Randomly cut springs in a harmonic lattice of corner-sharing octahedra: the zero-point energy

Atoms of mass 1 on the infinite lattice of corner-sharing octahedra (the anion sites of a cubic perovskite) have one displacement x each. A site has 8 neighbours. A bond costs ½K(x_i − x_j)², with K = 1. Independently, with probability 1/2, each bond is removed.
Bound the quantum ground-state energy per atom, e, with ħ = 1.

Bounds and ranges, including those in percent, are rounded outwards (lower ends down, upper ends up). Gaps and other percentages come from the printed bounds.

Let ξ = 1 or 0 be the factor on a bond's stiffness, so that ξ_k = ⟨ξᵏ⟩ = 1/2 for every k ≥ 1. With D the force-constant matrix in mass-weighted coordinates, e = ½ tr √D per atom. This is 1.38419 to 1.38423 if every ξ = 1, and 0 if every ξ = 0. It is jointly concave in the ξ's and, as a trace norm, jointly convex in their square roots. By Jensen's inequality, the uniform crystal with ξ = 1/2 gives e ≤ 0.979, and that with ξ = 1/4 = ⟨√ξ⟩² gives e ≥ 0.692. The latter is also the energy of two pure domains, up to rounding.

At most μ₀ = 1 mode per atom can have ω > 0. The moments μ_k = tr Dᵏ per atom are sums over closed walks on the springs. Staying on one has the weight K(1/m_i + 1/m_j), and stepping to another at the same atom ±K/m. Using one bond j times brings a factor ξ_j:
μ₁ = 8ξ₁ = 4
μ₂ = 16ξ₂ + 56ξ₁² = 22
μ₃ = 32ξ₃ + 336ξ₁ξ₂ + 320ξ₁³ = 140
μ₄ = 64ξ₄ + 896ξ₁ξ₃ + 504ξ₂² + 4016ξ₁²ξ₂ + 1344ξ₁⁴ = 968
μ₅ = 128ξ₅ + 2240ξ₁ξ₄ + 2800ξ₂ξ₃ + 13680ξ₁²ξ₃ + 15280ξ₁ξ₂² + 32640ξ₁³ξ₂ + 2720ξ₁⁵ = 7069

Now 2e sums ω over the modes, and μ_k sums ω²ᵏ. By Hölder's inequality, e ≤ ½√(μ₀μ₁) ≤ 1.0000 and e ≥ ½√(μ₁³/μ₂) ≥ 0.8528. Polynomials that are nonnegative for ω ≥ 0 and have no odd power beyond ω, summed over the modes, do better:
(ω − 1.5)²(ω − 2.5)²(ω² + 8ω + 19.75) = ω⁶ − 20.75ω⁴ + 238.1875ω² − 480ω + 277.734375 ≥ 0, so 960e ≤ 277.734375μ₀ + 238.1875μ₁ − 20.75μ₂ + μ₃, or e ≤ 0.9521.
ω(ω − 2)²(ω − 2.5)²(404ω³ + 3636ω² + 11821ω + 14580) = 404ω⁸ − 8682ω⁶ + 72845.25ω⁴ − 360575ω² + 364500ω ≥ 0, so 729000e ≥ 360575μ₁ − 72845.25μ₂ + 8682μ₃ − 404μ₄, or e ≥ 0.9109.

Such polynomials with n double roots need the moments up to μ_2n, and the best roots are Gauss nodes. The moments are exact, from an expansion in the fluctuations of ξ with the listed number of terms.
n | μ_2n/μ_(2n−1) | terms | e ≥ | e ≤ | gap/upper bound | seconds from n − 1 to n
2 | 6.91 | 411 | 0.916 | 0.952 | 3.8% | 0.005
3 | 7.60 | 6479 | 0.9318 | 0.9449 | 1.4% | 0.03
4 | 8.02 | 98723 | 0.9371 | 0.9432 | 0.65% | 0.6
5 | 8.32 | 1479087 | 0.9393 | 0.9426 | 0.35% | 8
In all, 0.9393 ≤ e ≤ 0.9426.

The random mixture lies 35.7% to 36.2% above two pure domains. At other probabilities, with n = 4:
probability | μ₁ | μ₂ | e ≥ | e ≤ | excess over domains
0.1 | 7.2 | 59.76 | 1.30673 | 1.30840 | 4.8% to 5.1%
0.25 | 6 | 43.5 | 1.18274 | 1.18496 | 13.9% to 14.2%
0.75 | 2 | 7.5 | 0.5854 | 0.6117 | 69.1% to 76.8%
0.9 | 0.8 | 2.16 | 0.26634 | 0.26850 | 92.4% to 94.0%